Proving Temple's hypothesis for ¹A₁, ³B₂ and ¹B₂ in LiH₄⁵⁺ (twisted bow tie, R = 1.5 bohr)

Two electrons move in the continuum around fixed nuclei: the equilateral triangles Li–H(1)–H(2) and Li–H(3)–H(4), of side R, point in opposite directions from Li, in perpendicular planes, where R = 1.5. In atomic units Ĥ = h₁ + h₂ + 1/r₁₂, with h = −∇²/2 − 3/r_Li − 1/r_H(1) − 1/r_H(2) − 1/r_H(3) − 1/r_H(4). Energies omit the nuclear repulsion, 2·1/1.5 + 4·3/1.5 + 4·1/2.806 ≈ 10.759. The point group is D2d, with Li at (0, 0, 0) and H(1) at (0.53, −0.53, 1.30) and the others placed by symmetry. In each of the sectors ¹A₁ (totally symmetric), ³B₂ (transforming like z) and ¹B₂, the levels are E₀ ≤ E₁ ≤ …, with each multiplet counted once. How much repulsion must a bound on E₁ keep for Temple's inequality to bound E₀?

Bounds are rounded outwards (lower ones and ρ down, upper ones up). Gaps and widths come from the printed numbers, and the gaps are rounded up.

For a normalized ψ of K symmetrized correlated Gaussians, λ = ⟨Ĥ⟩ is an upper bound and r = (Ĥ − λ)ψ is the residual. If λ < ρ ≤ E₁, then (Ĥ − E₀)(Ĥ − ρ) ≥ 0, which gives Temple's E₀ ≥ λ − ‖r‖²/(ρ − λ). Even with half its kinetic energy, h is certified to stay above −13. So with T the electrons' kinetic energy and any s > 0, Ĥ + c ≥ (T + s)/2 for c = 26 + s/2. Dividing the product by Ĥ + c discounts the residual's short wavelengths, and gives the weighted bound E₀ ≥ λ − μ(ρ + c)/(ρ − λ) for a certified μ ≥ 2⟨r|(T + s)⁻¹|r⟩. Both norms are rounded up far enough to cover the rounding of λ.

The states of h below −1.11 are counted by the eigenvalues above 1 of its Birman–Schwinger kernel. Expanding that in 1925 Sturmians, with a bound on the rest, shows that eigenvalue number 31 is at most 0.967, so there are only 30: 7×a₁ + 6×b₂ + 7×e + 2×b₁ + a₂. Gaussian orbitals |i⟩ approximate those, and 3×e + 3×a₁ + 2×b₂ + b₁ more, marked °, allow for correlation. Bounds on their residuals prove h ≥ Σ eᵢ|i⟩⟨i| − 1.11(1 − P), where P projects on all 42. These are the main ones used below, with their radius about the centre of charge, their mean inverse distance from each kind of centre (which shows where they sit) and their e:

orbital | √⟨r²⟩ | ⟨1/r_Li⟩ | ⟨1/r_H(1)⟩ | e
1a₁ | 0.579 | 3.00 | 0.67 | −7.172
1b₂ | 1.42 | 0.88 | 0.78 | −4.023
2a₁ | 1.63 | 0.99 | 0.73 | −3.621
3a₁ | 1.9 | 0.66 | 0.55 | −2.455
2b₂ | 2.3 | 0.64 | 0.52 | −2.161
3b₂ | 2.3 | 0.56 | 0.47 | −2.103
4a₁ | 3.0 | 0.55 | 0.41 | −1.873
4b₂ | 2.8 | 0.43 | 0.44 | −1.587
5b₂ | 4.0 | 0.39 | 0.33 | −1.303
7a₁ | 4.8 | 0.35 | 0.27 | −1.151
7b₂° | 2.3 | 1.16 | 0.65 | −0.553
8b₂° | 2.4 | 0.85 | 0.58 | −0.490
10a₁° | 2.2 | 2.96 | 0.58 | −0.048

Without repulsion a configuration has its bare energy, the sum of its e. A state with an electron outside P is only known to lie above −7.172 − 1.11 = −8.282, a ceiling on every bound from these orbitals. Bazley's projection restores part of the repulsion: by Cauchy–Schwarz, 1/r₁₂ is at least the operator that is (Q r₁₂ Q)⁻¹ on a set Q of configurations and 0 elsewhere, so that replacement lowers every level. A bound is set either by an eigenvalue of the matrix inside Q or by something left outside. Q starts from the lowest two configurations. Each later step adds the lowest one outside if that holds the bound down, and otherwise the one that gains most at that step. The first few give a certificate: with their bare energies D on a diagonal and a rounded matrix M ≥ Q r₁₂ Q, completing squares in D + M⁻¹ − x leaves as many negative ones as there are eigenvalues below x. That is done with the exact M⁻¹ and shown rounded, without terms under 0.0005, and rounding M and x can leave it a little below the table's row for the same configurations. The conclusions use each table's last row, and not these short certificates. Each table also shows how far below λ the two bounds on E₀ fall with that ρ, rounded up.

¹A₁ has 10·11/2 (a₁⊗a₁) + 8·9/2 (b₂⊗b₂) + 10·11/2 (e⊗e) + 3·4/2 (b₁⊗b₁) + 1·2/2 (a₂⊗a₂) = 153 configurations. With K = 128 (87 s), λ = −12.6260631, ‖r‖² = 0.320, s = 5, c = 28.5 and μ = 1.92×10⁻⁶.

added to Q | its bare energy | ρ set by | ρ | ρ − λ | Temple gap | weighted gap
nothing |  | 1a₁ 2a₁ | −10.793 | 1.8330631 | 0.175 | 0.0000186
(1a₁)² | −7.172 − 7.172 = −14.344 | 1a₁ 2a₁ | −10.793 | 1.8330631 | 0.175 | 0.0000186
1a₁ 2a₁ | −7.172 − 3.621 = −10.793 | Q's matrix | −10.114 | 2.5120631 | 0.128 | 0.0000141
1a₁ 4a₁ | −7.172 − 1.873 = −9.045 | Q's matrix | −10.088 | 2.5380631 | 0.127 | 0.0000140
1a₁ 10a₁° | −7.172 − 0.048 = −7.220 | Q's matrix | −10.062 | 2.5640631 | 0.125 | 0.0000139
1a₁ 7a₁ | −7.172 − 1.151 = −8.323 | Q's matrix | −10.038 | 2.5880631 | 0.124 | 0.0000137
(1b₂)² | −4.023 − 4.023 = −8.046 | Q's matrix | −10.027 | 2.5990631 | 0.124 | 0.0000137
all 153 |  | Q's matrix | −9.990 | 2.6360631 | 0.122 | 0.0000135

Dropping the repulsion already gives ρ > λ. For the first three, with x = −10.089:

rows of M | rows of M⁻¹, to four decimals | diagonal of D + M⁻¹ − x
0.732  −0.245  −0.086 | 1.4574  0.2449  0.0798 | −2.7976
−0.245  1.594  −0.417 | 0.2449  0.6934  0.1088 | −0.0106
−0.086  −0.417  2.852 | 0.0798  0.1088  0.3689 | 1.4129

The quadratic form is about −2.798(v₁ − 0.088v₂ − 0.029v₃)² + 1.415(v₃ + 0.082v₂)² + 0.0014v₂². Outside Q nothing is below 1a₁ 3a₁ at −9.627, so E₁ ≥ −10.089, against the table's −10.088.

³B₂ has 10·8 (a₁⊗b₂) + 10·9/2 (e⊗e) + 3·1 (b₁⊗a₂) = 128 configurations. With K = 128 (79 s), λ = −10.448625, ‖r‖² = 0.357, s = 5, c = 28.5 and μ = 1.28×10⁻⁵.

added to Q | its bare energy | ρ set by | ρ | ρ − λ | Temple gap | weighted gap
nothing |  | 1a₁ 2b₂ | −9.333 | 1.115625 | 0.320 | 0.000220
1a₁ 1b₂ | −7.172 − 4.023 = −11.195 | 1a₁ 2b₂ | −9.333 | 1.115625 | 0.320 | 0.000220
1a₁ 2b₂ | −7.172 − 2.161 = −9.333 | 1a₁ 3b₂ | −9.275 | 1.173625 | 0.305 | 0.000210
1a₁ 3b₂ | −7.172 − 2.103 = −9.275 | Q's matrix | −8.863 | 1.585625 | 0.226 | 0.000159
1a₁ 5b₂ | −7.172 − 1.303 = −8.475 | Q's matrix | −8.847 | 1.601625 | 0.223 | 0.000158
1a₁ 7b₂° | −7.172 − 0.553 = −7.725 | Q's matrix | −8.836 | 1.612625 | 0.222 | 0.000157
1a₁ 8b₂° | −7.172 − 0.490 = −7.662 | Q's matrix | −8.830 | 1.618625 | 0.221 | 0.000156
all 128 |  | Q's matrix | −8.813 | 1.635625 | 0.219 | 0.000155

Dropping the repulsion already gives ρ > λ. For the first three, with x = −8.864:

rows of M | rows of M⁻¹, to four decimals | diagonal of D + M⁻¹ − x
1.497  −0.311  −0.203 | 0.6955  0.0951  0.0572 | −1.6355
−0.311  2.187  0.144 | 0.0951  0.4722  −0.0218 | 0.0032
−0.203  0.144  2.230 | 0.0572  −0.0218  0.4550 | 0.0440

The quadratic form is about −1.635(v₁ − 0.058v₂ − 0.035v₃)² + 0.0460(v₃ − 0.402v₂)² + 0.0013v₂². Outside Q nothing is below 1a₁ 4b₂ at −8.759, so E₁ ≥ −8.864, against the table's −8.863.

¹B₂ has 10·8 (a₁⊗b₂) + 10·11/2 (e⊗e) + 3·1 (b₁⊗a₂) = 138 configurations. With K = 128 (100 s), λ = −10.344205, ‖r‖² = 0.403, s = 5, c = 28.5 and μ = 1.04×10⁻⁵.

added to Q | its bare energy | ρ set by | ρ | ρ − λ | Temple gap | weighted gap
nothing |  | 1a₁ 2b₂ | −9.333 | 1.011205 | 0.399 | 0.000198
1a₁ 1b₂ | −7.172 − 4.023 = −11.195 | 1a₁ 2b₂ | −9.333 | 1.011205 | 0.399 | 0.000198
1a₁ 2b₂ | −7.172 − 2.161 = −9.333 | 1a₁ 3b₂ | −9.275 | 1.069205 | 0.377 | 0.000187
1a₁ 3b₂ | −7.172 − 2.103 = −9.275 | Q's matrix | −8.837 | 1.507205 | 0.268 | 0.000136
1a₁ 5b₂ | −7.172 − 1.303 = −8.475 | Q's matrix | −8.816 | 1.528205 | 0.264 | 0.000134
1a₁ 7b₂° | −7.172 − 0.553 = −7.725 | Q's matrix | −8.810 | 1.534205 | 0.263 | 0.000134
1a₁ 8b₂° | −7.172 − 0.490 = −7.662 | Q's matrix | −8.802 | 1.542205 | 0.262 | 0.000133
all 138 |  | Q's matrix | −8.779 | 1.565205 | 0.258 | 0.000132

Dropping the repulsion already gives ρ > λ. For the first three, with x = −8.838:

rows of M | rows of M⁻¹, to four decimals | diagonal of D + M⁻¹ − x
1.363  −0.374  −0.237 | 0.7829  0.1314  0.0760 | −1.5741
−0.374  2.155  0.128 | 0.1314  0.4877  −0.0141 | −0.0073
−0.237  0.128  2.219 | 0.0760  −0.0141  0.4596 | 0.0226

The quadratic form is about −1.574(v₁ − 0.083v₂ − 0.048v₃)² + 0.0263(v₃ − 0.295v₂)² + 0.0013v₂². Outside Q nothing is below 1a₁ 4b₂ at −8.759, so E₁ ≥ −8.838, against the table's −8.837.

Below, E₀ is enclosed by λ and the smallest gap. Separate Ritz calculations bound E₁ from above. The width of E₀'s enclosure is given relative to the ionization energy (the ion's ground energy, from a separate trial function, less this level's upper bound: −7.171 + 12.626 = 5.455 for ¹A₁, −7.171 + 10.448 = 3.277 for ³B₂, −7.171 + 10.344 = 3.173 for ¹B₂).

sector | leading configurations of E₀ → E₁ (uncertified) | E₀ | width | E₁ | E₁ − E₀
¹A₁ | (1a₁)² (96%) → 1a₁ 2a₁ (93%) | [−12.6260766, −12.6260631] | 0.00025% | [−9.99, −9.929] | [2.636, 2.698]
³B₂ | 1a₁ 1b₂ (98%) → 1a₁ 2b₂ (84%) | [−10.448780, −10.448625] | 0.0047% | [−8.813, −8.794] | [1.635, 1.655]
¹B₂ | 1a₁ 1b₂ (97%) → 1a₁ 3b₂ (61%) | [−10.344337, −10.344205] | 0.0042% | [−8.779, −8.763] | [1.565, 1.582]

The second Ritz value of ψ's Gaussians, −9.922 in ¹A₁, −8.773 in ³B₂ and −8.720 in ¹B₂, is above E₁ and would be a false ρ. The lowest triplet is ³B₂, as the same methods give ³A₁ ≥ −10.131, ³E ≥ −9.887, ³B₁ ≥ −8.759 and at least −8.295 in every other sector.